A two-dimensional donor in a quarter disc with a harmonic potential: local-energy bounds

In effective atomic units, H = −½∇² − 2/r + 0.125r² acts in the 2D continuum region r < 3, 0 < φ < π/2, with ψ = 0 at r = 3 and ψ = 0 on the flat part of the boundary. Bound E, the lowest level with the angular factor sin 2φ, from both sides. Levels are counted within that sector.

Bounds, including intermediate ones, are rounded outwards (lower ones down, upper ones up). Gaps and shortfalls come from the printed numbers.

The term 0.125r² is at least 0. Removing the wall at r = 3 lowers every level, to the Coulomb level n = 2 + 1/2 = 5/2, so E ≥ −2²/(2·2.5²) = −0.3200. A share 0.47 of the kinetic energy holds −2/r above its level n = 5/2, −0.32/0.47. The other 0.53 sees the empty cavity, whose lowest level exceeds 1.465, so E ≥ 0.53·1.465 − 0.32/0.47 ≥ 0.09559. The tangent 2/r ≤ (3/2)/r² + 2/3 turns the empty cavity's Bessel order 2 into 1. That function's first positive zero exceeds 3.831, so E ≥ 3.831²/18 − 2/3 ≥ 0.1486.

The angular factor is an eigenfunction of the angular Laplacian with eigenvalue −4. Put r = 3x and write the radial function as r² f(x). On 0 < x < 1,
  Hf = [−4x f″ − 20f′ − (48 − 81x³)f]/(72x).
The boundary condition is f(1) = 0. If f > 0 inside, E lies between the extremes of the local energy e = Hf/f (Barta). For e to stay finite, f needs f′(0) = −(12/5)f(0) (the cusp) and f″(1) = −5f′(1).

Degree 3 allows:
  f = (1 − x)(15 − 21x + 8x²) = 15 − 36x + 29x² − 8x³,
  f′ = −36 + 58x − 24x²,
  f″ = 58 − 48x,
  72x·Hf = 336x − 720x² + 1599x³ − 2916x⁴ + 2349x⁵ − 648x⁶,
  e = (112 − 128x + 405x² − 567x³ + 216x⁴)/(360 − 504x + 192x²).
Expand both polynomials in x^j(1 − x)^(4 − j):
j | numerator | denominator | ratio
0 | 112 | 360 | 0.311
1 | 320 | 936 | 0.342
2 | 693 | 840 | 0.825
3 | 307 | 312 | 0.984
4 | 38 | 48 | 0.792
The denominators are positive, so f has no other zero and e is a weighted mean of the ratios. Rows 0 and 3 prove 0.311 ≤ E ≤ 0.984.

Degree 8 does better:
  f = (1 − x)(155 − 217x + 6x² + 82x³ + 91x⁴ − 178x⁵ + 94x⁶ − 17x⁷) = 155 − 372x + 223x² + 76x³ + 9x⁴ − 269x⁵ + 272x⁶ − 111x⁷ + 17x⁸,
  f′ = −372 + 446x + 228x² + 36x³ − 1345x⁴ + 1632x⁵ − 777x⁶ + 136x⁷,
  f″ = 446 + 456x + 108x² − 5380x³ + 8160x⁴ − 4662x⁵ + 952x⁶,
  72x·Hf = 7152x − 17088x² + 7755x³ + 17856x⁴ − 34305x⁵ + 27288x⁶ − 471x⁷ − 22605x⁸ + 22032x⁹ − 8991x¹⁰ + 1377x¹¹,
  e = (2384 − 3312x − 727x² + 5225x³ − 6210x⁴ + 2886x⁵ + 2729x⁶ − 4806x⁷ + 2538x⁸ − 459x⁹)/(3720 − 5208x + 144x² + 1968x³ + 2184x⁴ − 4272x⁵ + 2256x⁶ − 408x⁷).
Expand both polynomials in x^j(1 − x)^(9 − j):
j | numerator | denominator | ratio
0 | 2384 | 3720 | 0.6409
1 | 18144 | 28272 | 0.6418
2 | 58601 | 92400 | 0.6342
3 | 107656 | 169632 | 0.6346
4 | 124785 | 194088 | 0.6429
5 | 93310 | 145368 | 0.6419
6 | 46012 | 72240 | 0.6369
7 | 14793 | 23208 | 0.6374
8 | 2828 | 4416 | 0.6404
9 | 248 | 384 | 0.6458
Rows 2 and 9, rounded outwards, prove 0.6342 ≤ E ≤ 0.6459. Subdivision sharpens that to 0.6377 ≤ E ≤ 0.6459, with e least near x = 0.32.

The next level in the sector is Δ ≈ 2.22 higher. Polynomials fitted to flatten e about a numerical solution's energy, checked exactly, give:
degree | lower | upper | gap/Δ | seconds
5 | 0.601 | 0.675 | 0.033 | 0.008
7 | 0.6349 | 0.6424 | 0.0034 | 0.01
9 | 0.63874 | 0.63905 | 1.4e-4 | 0.01
11 | 0.6388978 | 0.6389076 | 4.4e-6 | 0.02
14 | 0.638902731 | 0.638902750 | 8.6e-9 | 0.02

At E ≈ 0.6389 the eigenfunction's series begins 1 − 2.4x + 1.44x² + 0.491x³ − 0.0692x⁴ − 1.19x⁵, and f/155 begins 1 − 2.4x + 1.44x² + 0.490x³ + 0.0581x⁴ − 1.74x⁵. The printed f of degree 8 has ⟨r⟩ ≈ 1.637, against 1.637 for the eigenfunction (both uncertified). Its bounds are 0.0037 Δ apart, while its mean energy is only 6.9e-8 Δ above E (from unrounded values). The comparison bounds fall short of the best upper bound by 0.43 Δ (free atom), 0.24 Δ (shared kinetic energy) and 0.22 Δ (inverse-square tangent).

Local-energy bounds on the same level with ∂ψ/∂r = −σψ at r = 3:
σ | lower | upper
0 | 0.2589 | 0.2590
0.3 | 0.3322 | 0.3323
3 | 0.5361 | 0.5362
∞ (ψ = 0) | 0.6389 | 0.6390